Three-index conditions on a few orbitals: SbF⁺, (11e, 8o)

The bond length is set to 1.89 Å. H is the Coulomb Hamiltonian of 11 electrons in the 8 natural orbitals of a ²B₁ CASSCF/def2-TZVP (core potential on Sb) solution, with 10 inner orbitals (5 a₁, 1 a₂, 2 b₁, 2 b₂) kept full. This finite model is defined by its integrals in double precision, and its lower bounds say nothing about the continuum.

Orbitals (C2v labels; main atomic weights; outer means beyond the valence shells):
1 (a₁): F 2sσ
2 (a₁): Sb 5sσ
3 (b₁), 4 (b₂): F 2pπ
5 (a₁): σ; F 2p 80%, Sb 5p 16%
6 (b₁): Sb 5pπ
7 (a₁): σ*; Sb 5p 48%, F 2p 12%, non-valence 33%
8 (b₂): partly outer F pπ

The determinant Φ with occupations |22222100⟩ and unpaired spins up lies at −338.4452 hartree. E is H's lowest doublet eigenvalue, in millihartree (mEh) from there, and −E will be called the correlation energy. On which orbitals must T1 and T2′ be imposed to mend the DQG lower bound?

Energy bounds are rounded outwards (lower ones down, upper ones up). The gaps and percentages that follow come from the printed numbers.

⟨H⟩ is linear in the one- and two-electron density matrices (the moments), so its minimum under conditions that every state obeys is a lower bound, here certified in interval arithmetic. The minimizing moments are called the optimum. With annihilators a, occupations n = a†a and their total N, ⟨B†B⟩ ≥ 0 for any linear combination B of monomials aa (D), a†a† (Q) or a†a (G). For aaa (T1) or a†aa (T2), the three-electron terms cancel in ⟨B†B + BB†⟩ ≥ 0. T2′ is ⟨B†B + CC†⟩ ≥ 0, where C is of type a†aa and B adds single annihilators to it. With S_z = S = 1/2, the sum rules are ⟨X(N↑ − 6)⟩ = ⟨X(N↓ − 5)⟩ = ⟨XS₊⟩ = 0 for X = 1 or a†a.

Full CI (252 ²B₁ functions) gives a state Ψ with the leading weights |22222100⟩ 0.970, |22211111⟩ 0.012, |22220120⟩ 0.0077, |22202102⟩ 0.0057, |22121210⟩ 0.0019, |22112201⟩ 0.0012 and occupations 1.999, 1.999, 1.996, 1.975, 1.970, 1.004, 0.031, 0.026. Ψ proves E ≤ −71.403 and is numerically exact, so a lower bound's gap to that is its own slack. DQG gives E ≥ −73.95 in 1.7 s, a gap of 2.547 mEh, or 3.6% of the correlation energy.

Restricted to k orbitals, T1 and T2′ are matrices with one row for each operator, or C(2k,3) + 2k C(2k,2) + 2k rows. The DQG optimum, with (uncertified) occupations 1.999, 1.998, 1.996, 1.973, 1.968, 1.006, 0.033, 0.028, violates them by over 10⁻⁵ on 9 of the 28 pairs, 44 of the 56 triples and 70 of the 70 quadruples of orbitals. An eigenvalue is the least value of a condition's mean square over B with coefficients of norm 1. Each line below adds the conditions on one of the most violated sets to DQG, or on all sets of a size at once, as separate matrices.
orbitals | rows | lowest eigenvalue | E ≥ | DQG gap closed
{4,8} | 32 | −0.00020 | −73.95 | 0%
{3,6} | 32 | −0.00010 | −73.94 | 0.4%
{4,7,8} | 116 | −0.00099 | −73.84 | 4.3%
{5,7,8} | 116 | −0.00094 | −73.88 | 2.7%
{2,4,8} | 116 | −0.00070 | −73.88 | 2.7%
{4,5,7,8} | 288 | −0.0012 | −73.58 | 15%
{2,4,7,8} | 288 | −0.0012 | −73.70 | 9.8%
{2,5,7,8} | 288 | −0.0011 | −73.75 | 7.9%
{1,4,7,8} | 288 | −0.0011 | −73.75 | 7.9%
all pairs | 896 | – | −73.90 | 2.0%
all triples | 6496 | – | −73.53 | 16%

Now grow the best of those quadruples, 4 [F 2pπ], 5 [σ], 7 [σ*] and 8 [partly outer F pπ], by adding each time the orbital that exposes the lowest eigenvalue. The DQG optimum violates T1 on the set. Take B₁ = a₇↑a₄↓a₄↑ and B₂ = a₈↓a₅↑a₄↑ (braces are anticommutators).
rounded mean of | Ψ | DQG
{B₁†, B₁} = n₄↑n₄↓n₇↑ + (1−n₄↑)(1−n₄↓)(1−n₇↑) = 1 − n₄↑ − n₄↓ − n₇↑ + n₄↑n₄↓ + n₄↑n₇↑ + n₄↓n₇↑ | 0.0152 | 0.0156
{B₂†, B₂} = n₄↑n₅↑n₈↓ + (1−n₄↑)(1−n₅↑)(1−n₈↓) | 0.0051 | 0.0043
{B₁†, B₂} = [n₄↑ + (1−n₄↑)]a†₄↓a†₇↑a₈↓a₅↑ = a†₄↓a†₇↑a₈↓a₅↑ | 0.0083 | 0.0089
In the last column the cross term's size exceeds the Cauchy–Schwarz limit √(0.0156×0.0043) = 0.0082. For B = B₁ − 2B₂, ⟨B†B + BB†⟩ = 0.0156 + 4×0.0043 − 4×0.0089 = −0.0028, against 0.0024 in Ψ.
The DQG optimum violates T2′ on the set. Take B₁ = a†₈↑a₇↓a₅↑ and B₂ = a†₈↓a₇↓a₅↓.
rounded mean of | Ψ | DQG
{B₁†, B₁} = n₅↑n₇↓(1−n₈↑) + (1−n₅↑)(1−n₇↓)n₈↑ = n₈↑ + n₅↑n₇↓ − n₅↑n₈↑ − n₇↓n₈↑ | 0.0059 | 0.0047
{B₂†, B₂} = n₅↓n₇↓(1−n₈↓) + (1−n₅↓)(1−n₇↓)n₈↓ | 0.0012 | −0.0001
{B₁†, B₂} = −[n₇↓ + (1−n₇↓)]a†₅↑a†₈↓a₈↑a₅↓ = −a†₅↑a†₈↓a₈↑a₅↓ | −0.0012 | −0.0016
The last column's −0.0001 for B₂ is already impossible, and the cross term makes it worse. For B = B₁ + 2B₂, ⟨B†B + BB†⟩ = 0.0047 − 4×0.0001 − 4×0.0016 = −0.0021, against 0.0059 in Ψ. With 288 rows on {4,5,7,8} (2.0 s), E ≥ −73.58: 15% of the DQG gap is closed.

Adding orbital 1, 2, 3 or 6 would expose an eigenvalue of −0.00027, −0.0011, −0.00010 or −0.00009, so 2 [Sb 5sσ] is next. The previous optimum violates T1 on the enlarged set. Take B₁ = a₅↓a₄↑a₂↓, B₂ = a₅↑a₄↓a₂↓ and B₃ = a₈↑a₇↓a₂↓.
rounded mean of | Ψ | optimum
{B₁†, B₁} = n₂↓n₄↑n₅↓ + (1−n₂↓)(1−n₄↑)(1−n₅↓) = 1 − n₂↓ − n₄↑ − n₅↓ + n₂↓n₄↑ + n₂↓n₅↓ + n₄↑n₅↓ | 0.97589 | 0.97520
{B₂†, B₂} = n₂↓n₄↓n₅↑ + (1−n₂↓)(1−n₄↓)(1−n₅↑) | 0.97581 | 0.97473
{B₃†, B₃} = n₂↓n₇↓n₈↑ + (1−n₂↓)(1−n₇↓)(1−n₈↑) | 0.00405 | 0.00391
{B₁†, B₂} = [n₂↓ + (1−n₂↓)]a†₄↑a†₅↓a₅↑a₄↓ = a†₄↑a†₅↓a₅↑a₄↓ | −0.00153 | −0.00194
{B₁†, B₃} = [n₂↓ + (1−n₂↓)]a†₄↑a†₅↓a₈↑a₇↓ = a†₄↑a†₅↓a₈↑a₇↓ | −0.05906 | −0.06190
{B₂†, B₃} = [n₂↓ + (1−n₂↓)]a†₄↓a†₅↑a₈↑a₇↓ = a†₄↓a†₅↑a₈↑a₇↓ | 0.01283 | 0.01537
For B = 3B₁ − B₂ + 43B₃, the last column gives ⟨B†B + BB†⟩ = 9×0.97520 + 0.97473 + 1849×0.00391 + 6×0.00194 − 258×0.06190 − 86×0.01537 = −0.29926, against 0.91559 in Ψ.
The previous optimum violates T2′ on the enlarged set. For B = a†₂↑a₈↑a₂↓, {B†, B} = (1−n₂↑)n₂↓n₈↑ + n₂↑(1−n₂↓)(1−n₈↑) = n₂↑ − n₂↑n₂↓ − n₂↑n₈↑ + n₂↓n₈↑ has the mean 0.00013 in Ψ, but −0.00016 in that optimum. With 580 rows on {2,4,5,7,8} (3.0 s), E ≥ −73.165: 31% of the DQG gap is closed.

Adding orbital 1, 3 or 6 would expose an eigenvalue of −0.00037, −0.00013 or −0.00016, so 1 [F 2sσ] is next. The previous optimum violates T1 on the enlarged set. Take B₁ = a₅↓a₄↓a₁↓, B₂ = a₈↓a₅↓a₁↓, B₃ = a₈↓a₇↓a₁↓ and B₄ = a₈↓a₇↓a₅↓.
rounded mean of | Ψ | optimum
{B₁†, B₁} = n₁↓n₄↓n₅↓ + (1−n₁↓)(1−n₄↓)(1−n₅↓) = 1 − n₁↓ − n₄↓ − n₅↓ + n₁↓n₄↓ + n₁↓n₅↓ + n₄↓n₅↓ | 0.974818 | 0.973452
{B₂†, B₂} = n₁↓n₅↓n₈↓ + (1−n₁↓)(1−n₅↓)(1−n₈↓) | 0.009904 | 0.010512
{B₃†, B₃} = n₁↓n₇↓n₈↓ + (1−n₁↓)(1−n₇↓)(1−n₈↓) | 0.002472 | 0.002386
{B₄†, B₄} = n₅↓n₇↓n₈↓ + (1−n₅↓)(1−n₇↓)(1−n₈↓) | 0.000108 | 0.000219
{B₁†, B₂} = −[n₁↓n₅↓ − (1−n₁↓)(1−n₅↓)]a†₄↓a₈↓ = (1 − n₁↓ − n₅↓)a†₄↓a₈↓ | 0.000453 | 0.000385
{B₁†, B₃} = [n₁↓ + (1−n₁↓)]a†₄↓a†₅↓a₈↓a₇↓ = a†₄↓a†₅↓a₈↓a₇↓ | −0.046226 | −0.047453
{B₁†, B₄} = [n₅↓ + (1−n₅↓)]a†₁↓a†₄↓a₈↓a₇↓ = a†₁↓a†₄↓a₈↓a₇↓ | 0.004142 | 0.005670
{B₂†, B₃} = [n₁↓n₈↓ − (1−n₁↓)(1−n₈↓)]a†₅↓a₇↓ = −(1 − n₁↓ − n₈↓)a†₅↓a₇↓ | 0.000816 | 0.000914
{B₂†, B₄} = −[n₅↓n₈↓ − (1−n₅↓)(1−n₈↓)]a†₁↓a₇↓ = (1 − n₅↓ − n₈↓)a†₁↓a₇↓ | −0.000126 | −0.000113
{B₃†, B₄} = [n₇↓n₈↓ − (1−n₇↓)(1−n₈↓)]a†₁↓a₅↓ = −(1 − n₇↓ − n₈↓)a†₁↓a₅↓ | −0.000203 | −0.000183
For B = B₁ − 2B₂ + 18B₃ − 8B₄, the last column gives ⟨B†B + BB†⟩ = 0.973452 + 4×0.010512 + 324×0.002386 + 64×0.000219 − 4×0.000385 − 36×0.047453 − 16×0.005670 − 72×0.000914 − 32×0.000113 + 288×0.000183 = −0.014708, against 0.085734 in Ψ.
The previous optimum violates T2′ on the enlarged set. For B = a†₁↓a₈↑a₁↑, {B†, B} = n₁↑(1−n₁↓)n₈↑ + (1−n₁↑)n₁↓(1−n₈↑) = n₁↓ − n₁↑n₁↓ + n₁↑n₈↑ − n₁↓n₈↑ has the mean 0.00002 in Ψ, but −0.00005 in that optimum. With 1,024 rows on {1,2,4,5,7,8} (6.4 s), E ≥ −72.763: 47% of the DQG gap is closed.

Adding orbital 3 or 6 would expose an eigenvalue of −0.00019 or −0.00015, so 3 [F 2pπ] is next. With 1,652 rows on {1,2,3,4,5,7,8} (9.1 s), E ≥ −72.588: 53% of the DQG gap is closed.

Orbital 6 [Sb 5pπ] comes last. With 2,496 rows on {1,2,3,4,5,6,7,8} (19 s), E ≥ −71.633: 91% of the DQG gap is closed, and 0.230 mEh (0.32% of the correlation energy) is left.

So 6 of the 8 orbitals, with 41% of the rows, bring 51% of what all 8 gain.